When does the finite-range well r² first bind in the d wave? Pointwise and averaged bounds

Take H = −∇² − g v(r) (ħ = 1, mass ½) in the continuum in three dimensions, with v(r) = r² for r < 1 and v = 0 beyond. Bound states with ℓ = 2 appear at g = g₁, g₂, …. Write the radial function at zero energy as r²f, and bound g₁ by iterating from f₀ = 1 − 5r/6. Compare the start 1 − 5r⁴/9, and the case of ℓ = 3.

Bounds are rounded outwards (lower ones down, upper ones up), and Temple's parameter ρ is rounded down. Errors and gaps come from the printed numbers.

Let h = Gf be the bounded solution of −h″ − 6h′/r = v f on r ≤ 1 with h′(1) = −5h(1), which joins on to the radial function 1/r³ outside. G has a positive kernel and eigenvalues 1/gⱼ, so g₁ lies between the extremes of f/Gf for any positive f (Collatz–Wielandt). Put fₙ₊₁ = Gfₙ.

v f₀ = r² − 5r³/6
f₁ = 1/60 − r⁴/36 + r⁵/60
f₀/f₁ has its minimum (1/6)/(1/180) = 30 at r = 1, and has its maximum 1/(1/60) = 60 at r = 0. Indeed f₀ − 30f₁ = (1 − r)³(3 + 4r + 3r²)/6 ≥ 0.
v f₁ = r²/60 − r⁶/36 + r⁷/60
f₂ = 11/21600 − r⁴/2160 + r⁸/3744 − r⁹/7560
f₁/f₂ has its minimum (1/180)/(89/491400) = 2730/89 ≈ 30.674 at r = 1, and has its maximum (1/60)/(11/21600) = 360/11 ≈ 32.727 at r = 0.
v f₂ = 11r²/21600 − r⁶/2160 + r¹⁰/3744 − r¹¹/7560
f₃ = 641/39312000 − 11r⁴/777600 + r⁸/224640 − r¹²/763776 + r¹³/1769040
f₂/f₃ has its minimum (89/491400)/(4411/751842000) = 136170/4411 ≈ 30.871 at r = 1, and has its maximum (11/21600)/(641/39312000) = 20020/641 ≈ 31.232 at r = 0. Then f₄ is found in the same way, but not written out.

G is symmetric, so aᵢ₊ⱼ = ∫₀¹ r⁶ v fᵢ fⱼ dr depends only on i + j, and each aₖ/aₖ₊₁ is a Rayleigh quotient above g₁.
a₀ = 1/9 − 1/6 + 25/396 = 1/132 ≈ 0.007575758
a₁ = 1/540 − 1/720 − 1/468 + 43/15120 − 1/1080 = 1/4095 ≈ 0.0002442002, a₀/a₁ = 1365/44 ≈ 31.02273
a₂ = 11/194400 − 11/259200 − 1/28080 + 1/36288 + 1/63648 − 31/1572480 + 1/172368 = 22541/2856999600 ≈ 7.889746×10⁻⁶, a₁/a₂ = 697680/22541 ≈ 30.95160
a₃ ≈ 2.5502408×10⁻⁷, a₂/a₃ = 85543095/2765051 ≈ 30.93726
a₄ ≈ 8.2440816×10⁻⁹, a₃/a₄ ≈ 30.93420

Temple's inequality needs a number ρ ≤ g₂. Here Tr G = ∫₀¹ r v dr/5 = 1/20 = 0.05, so g₁ ≤ a₁/a₂ ≤ 30.96 gives g₂ ≥ 1/(1/20 − 1/30.96) ≥ 56.4. With ρ = 56.4, g₁ ≥ (ρaₖ₊₁ − aₖ)/(ρaₖ₊₂ − aₖ₊₁) if the numerator is positive, and k = 0 gives about 0.00619714/0.000200781. The row for fₙ gives the extremes of fₙ₋₁/fₙ, and then Temple's lower and Rayleigh's upper bound from the unrounded moments up to a₂ₙ, each pair with its relative gap.

iterate | least ratio | greatest | gap/g₁ | Temple | Rayleigh | gap/g₁
f₁ | 30.00 | 60.0 | 97% | 30.865 | 30.952 | 0.28%
f₂ | 30.67 | 32.8 | 6.9% | 30.9304 | 30.93421 | 0.012%
f₃ | 30.870 | 31.24 | 1.2% | 30.93320 | 30.933388 | 0.00061%
f₄ | 30.918 | 30.994 | 0.25% | 30.9333394 | 30.9333482 | 0.000028%

A validated node count gives 30.93334613 < g₁ < 30.93334614, and g₂ ≈ 139.5. Measured from the middle of that interval, the last step divided the least ratio's error by 4.1 and Rayleigh's by 20. Knowing g₂ ≥ 139 would raise Temple's bound at f₂ to 30.933326, and cut its error from 0.0095% to 0.000065%.

Starting instead from f₀ = 1 − 5r⁴/9:
v f₀ = r² − 5r⁶/9
f₁ = 13/360 − r⁴/36 + 5r⁸/936
f₀/f₁ has its minimum 1/(13/360) = 360/13 ≈ 27.692 at r = 0, and has its maximum (4/9)/(8/585) = 65/2 = 32.5 at r = 1. Indeed f₀ − (360/13)f₁ = 25r⁴(13 − 9r⁴)/1521 ≥ 0.
v f₁ = 13r²/360 − r⁶/36 + 5r¹⁰/936
f₂ = 337/280800 − 13r⁴/12960 + r⁸/3744 − 5r¹²/190944
f₁/f₂ has its minimum (13/360)/(337/280800) = 10140/337 ≈ 30.089 at r = 0, and has its maximum (8/585)/(196/447525) = 1530/49 ≈ 31.224 at r = 1.
a₀ = 1/9 − 10/117 + 25/1377 = 784/17901 ≈ 0.04379644
a₁ = 13/3240 − 31/8424 + 175/143208 − 25/176904 = 2656/1879605 ≈ 0.001413063, a₀/a₁ = 5145/166 ≈ 30.99398
a₂ = 337/2527200 − 211/1642680 + 125/2577744 − 25/3007368 + 1/1718496 = 16736/366522975 ≈ 0.00004566153, a₁/a₂ = 16185/523 ≈ 30.94646
So a₁/a₂ gives g₁ ≤ 30.947, an error of 0.044% instead of 0.060%, and f₁/f₂ lies between 30.08 and 31.23, a gap of 3.7% instead of 6.9%.

For ℓ = 3, the radial function is r³f, −h″ − 8h′/r = v f with h′(1) = −7h(1), and aᵢ₊ⱼ = ∫₀¹ r⁸ v fᵢ fⱼ dr. From f₀ = 1 − 7r/8:
v f₀ = r² − 7r³/8
f₁ = 3/280 − r⁴/44 + 7r⁵/480
f₀/f₁ has an interior minimum just above 48.1 at r ≈ 0.88, and has its maximum 1/(3/280) = 280/3 ≈ 93.333 at r = 0.
v f₁ = 3r²/280 − r⁶/44 + 7r⁷/480
f₂ = 97/465696 − 3r⁴/12320 + r⁸/5280 − 7r⁹/69120
f₁/f₂ has an interior minimum just above 48.58 at r ≈ 0.97, and has its maximum (3/280)/(97/465696) = 24948/485 ≈ 51.439 at r = 0.
a₀ = 1/11 − 7/48 + 49/832 = 109/27456 ≈ 0.003969988
a₁ = 3/3080 − 1/1280 − 1/660 + 91/42240 − 49/65280 = 409/5026560 ≈ 0.00008136777, a₀/a₁ = 259420/5317 ≈ 48.79067
a₂ ≈ 1.6688185×10⁻⁶, a₁/a₂ = 215412120/4418011 ≈ 48.75771
a₃ ≈ 3.4231625×10⁻⁸, a₂/a₃ ≈ 48.75078
a₄ ≈ 7.0219967×10⁻¹⁰, a₃/a₄ ≈ 48.74913
Tr G = 1/28 ≈ 0.035714 and g₁ ≤ a₁/a₂ ≤ 48.76 allow ρ = 65.7. Temple's quotient at f₂ is about (5.80199×10⁻⁷)/(1.19029×10⁻⁸), so the moments give 48.7443 ≤ g₁ ≤ 48.74914, while f₁/f₂ lies between 48.58 and 51.5. These gaps are 0.0099% and 6.0% of the node count's g₁ ≈ 48.749.